Closed walks for free fermions on a graph of six sites and seven bonds

Each site has one fermion mode, and the number of particles is free. Enclose the lowest eigenvalue E₀ of
  (a) H = (−c₁†c₂ − c₁†c₃ + c₂†c₄ − c₃†c₄ + c₃†c₅ + c₄†c₅ + c₄†c₆ + h.c.) + c₃†c₃ + c₅†c₅ + 2c₆†c₆
  (b) H = (−2c₁†c₂ − c₁†c₃ − c₂†c₄ − 2c₃†c₄ − 2c₃†c₅ − c₄†c₅ − c₄†c₆ + h.c.)
  (c) H = (−c₁†c₂ + c₁†c₃ − c₂†c₄ − c₃†c₄ + c₃†c₅ − c₄†c₅ − c₄†c₆ + h.c.) − c₁†c₁ − c₂†c₂ + c₃†c₃ − c₄†c₄ − c₅†c₅ + c₆†c₆

Bounds, including intermediate ones, are rounded outwards (lower ones down, upper ones up). Percentages come from the rounded numbers as printed.

(a) Let T be the one-particle matrix. Filling its negative levels gives E₀ = (tr T − S)/2, with S = tr |T|. S is bounded through the traces of powers of T, which are sums over closed walks. Here tr T = 4. Applied to each site's unit vector, T, T² and T³ give
  site 1: (0, −1, −1, 0, 0, 0), (2, 0, −1, 0, −1, 0), (1, −2, −4, 0, −2, 0)
  site 2: (−1, 0, 0, 1, 0, 0), (0, 2, 0, 0, 1, 1), (−2, 0, 1, 4, 1, 2)
  site 3: (−1, 0, 1, −1, 1, 0), (−1, 0, 4, 0, 1, −1), (−4, 1, 6, −4, 5, −2)
  site 4: (0, 1, −1, 0, 1, 1), (0, 0, 0, 4, 0, 2), (0, 4, −4, 2, 4, 8)
  site 5: (0, 0, 1, 1, 1, 0), (−1, 1, 1, 0, 3, 1), (−2, 1, 5, 4, 4, 2)
  site 6: (0, 0, 0, 1, 0, 2), (0, 1, −1, 2, 1, 5), (0, 2, −2, 8, 2, 12)
Their squared norms add up to tr T² = 2 + 2 + 4 + 4 + 3 + 5 = 20, tr T⁴ = 6 + 6 + 19 + 20 + 13 + 32 = 96 and tr T⁶ = 25 + 26 + 98 + 116 + 66 + 220 = 551. By Hölder's inequality, √((tr T²)³/tr T⁴) ≤ S ≤ √(n tr T²) for n sites. That is √(20³/96) ≤ S ≤ √(6·20), or 9.1287 ≤ S ≤ 10.9545.

By the rows' sums of absolute values, every level has a size x between 0 and 4. Sum over the levels a polynomial that is nonnegative there, and whose only odd power is x:
  (x − 2)²(4 − x)(x + 8) = −x⁴ + 44x² − 144x + 128, so S ≤ (−96 + 44·20 + 128·6)/144 = 97/9 ≤ 10.7778
  (x² − 4x + 4)²(x² + 8x + 20) = x⁶ − 20x⁴ + 240x² − 512x + 320, so S ≤ (551 − 20·96 + 240·20 + 320·6)/512 = 5351/512 ≤ 10.4512
  x(x − 2)²(4 − x)(x² + 8x + 18) = −x⁶ + 26x⁴ − 232x² + 288x, so S ≥ (551 − 26·96 + 232·20)/288 = 2695/288 ≥ 9.3576
Finally, E₀ = (4 − S)/2.

Hence −3.2256 ≤ E₀ ≤ −2.6788, a gap of 12% of the upper bound's depth below the spectrum's mean (at 2). Numerically (uncertified) E₀ ≈ −3.1690, so the upper bound has 90% of the slack.

(b) Here tr T = 0. Applied to each site's unit vector, T, T² and T³ give
  site 1: (0, −2, −1, 0, 0, 0), (5, 0, 0, 4, 2, 0), (0, −14, −17, −2, −4, −4)
  site 2: (−2, 0, 0, −1, 0, 0), (0, 5, 4, 0, 1, 1), (−14, 0, −2, −15, −8, 0)
  site 3: (−1, 0, 0, −2, −2, 0), (0, 4, 9, 2, 2, 2), (−17, −2, −8, −26, −20, −2)
  site 4: (0, −1, −2, 0, −1, −1), (4, 0, 2, 7, 4, 0), (−2, −15, −26, −8, −11, −7)
  site 5: (0, 0, −2, −1, 0, 0), (2, 1, 2, 4, 5, 1), (−4, −8, −20, −11, −8, −4)
  site 6: (0, 0, 0, −1, 0, 0), (0, 1, 2, 0, 1, 1), (−4, 0, −2, −7, −4, 0)
So tr T² = 5 + 5 + 9 + 7 + 5 + 1 = 32, tr T⁴ = 45 + 43 + 109 + 85 + 51 + 7 = 340 and tr T⁶ = 521 + 489 + 1437 + 1139 + 681 + 85 = 4352. By Hölder's inequality, √(32³/340) ≤ S ≤ √(6·32), or 9.8171 ≤ S ≤ 13.8565.

Now x ≤ 5:
  (x − 2)²(5 − x)(x + 9) = −x⁴ + 57x² − 196x + 180, so S ≤ (−340 + 57·32 + 180·6)/196 = 641/49 ≤ 13.0817
  (x² − 5x + 5)²(x² + 10x + 30) = x⁶ − 35x⁴ + 575x² − 1250x + 750, so S ≤ (4352 − 35·340 + 575·32 + 750·6)/1250 = 12.2816
  x(x − 3)²(5 − x)(11x² + 121x + 384) = −11x⁶ + 518x⁴ − 9531x² + 17280x, so S ≥ (11·4352 − 518·340 + 9531·32)/17280 ≥ 10.2282
Finally, E₀ = −S/2.

Hence −6.1408 ≤ E₀ ≤ −5.1141, a gap of 20% of the upper bound's depth below the spectrum's mean (at 0). Numerically E₀ ≈ −5.9618, so the upper bound has 83% of the slack.

(c) Here tr T = −2. Applied to each site's unit vector, T, T² and T³ give
  site 1: (−1, −1, 1, 0, 0, 0), (3, 2, 0, 0, 1, 0), (−5, −5, 4, −3, −1, 0)
  site 2: (−1, −1, 0, −1, 0, 0), (2, 3, 0, 2, 1, 1), (−5, −7, 1, −7, −3, −1)
  site 3: (1, 0, 1, −1, 1, 0), (0, 0, 4, −1, 1, 1), (4, 1, 6, −5, 4, 2)
  site 4: (0, −1, −1, −1, −1, −1), (0, 2, −1, 5, 1, 0), (−3, −7, −5, −7, −7, −5)
  site 5: (0, 0, 1, −1, −1, 0), (1, 1, 1, 1, 3, 1), (−1, −3, 4, −7, −3, 0)
  site 6: (0, 0, 0, −1, 0, 1), (0, 1, 1, 0, 1, 2), (0, −1, 2, −5, 0, 2)
So tr T² = 3 + 3 + 4 + 5 + 3 + 2 = 20, tr T⁴ = 14 + 19 + 19 + 31 + 14 + 7 = 104 and tr T⁶ = 76 + 134 + 98 + 206 + 84 + 34 = 632. By Hölder's inequality, √(20³/104) ≤ S ≤ √(6·20), or 8.7705 ≤ S ≤ 10.9545.

Now x ≤ 5:
  (x − 2)²(5 − x)(x + 9) = −x⁴ + 57x² − 196x + 180, so S ≤ (−104 + 57·20 + 180·6)/196 = 529/49 ≤ 10.7960
  (2x² − 8x + 7)²(2x² + 16x + 39) = 8x⁶ − 172x⁴ + 1894x² − 3584x + 1911, so S ≤ (8·632 − 172·104 + 1894·20 + 1911·6)/3584 ≤ 10.1881
  x(2x − 5)²(5 − x)(8x² + 80x + 225) = −32x⁶ + 1300x⁴ − 18125x² + 28125x, so S ≥ (32·632 − 1300·104 + 18125·20)/28125 ≥ 8.8008
Finally, E₀ = (−2 − S)/2.

Hence −6.0941 ≤ E₀ ≤ −5.4004, a gap of 16% of the upper bound's depth below the spectrum's mean (at −1). Numerically E₀ ≈ −5.9333, so the upper bound has 77% of the slack.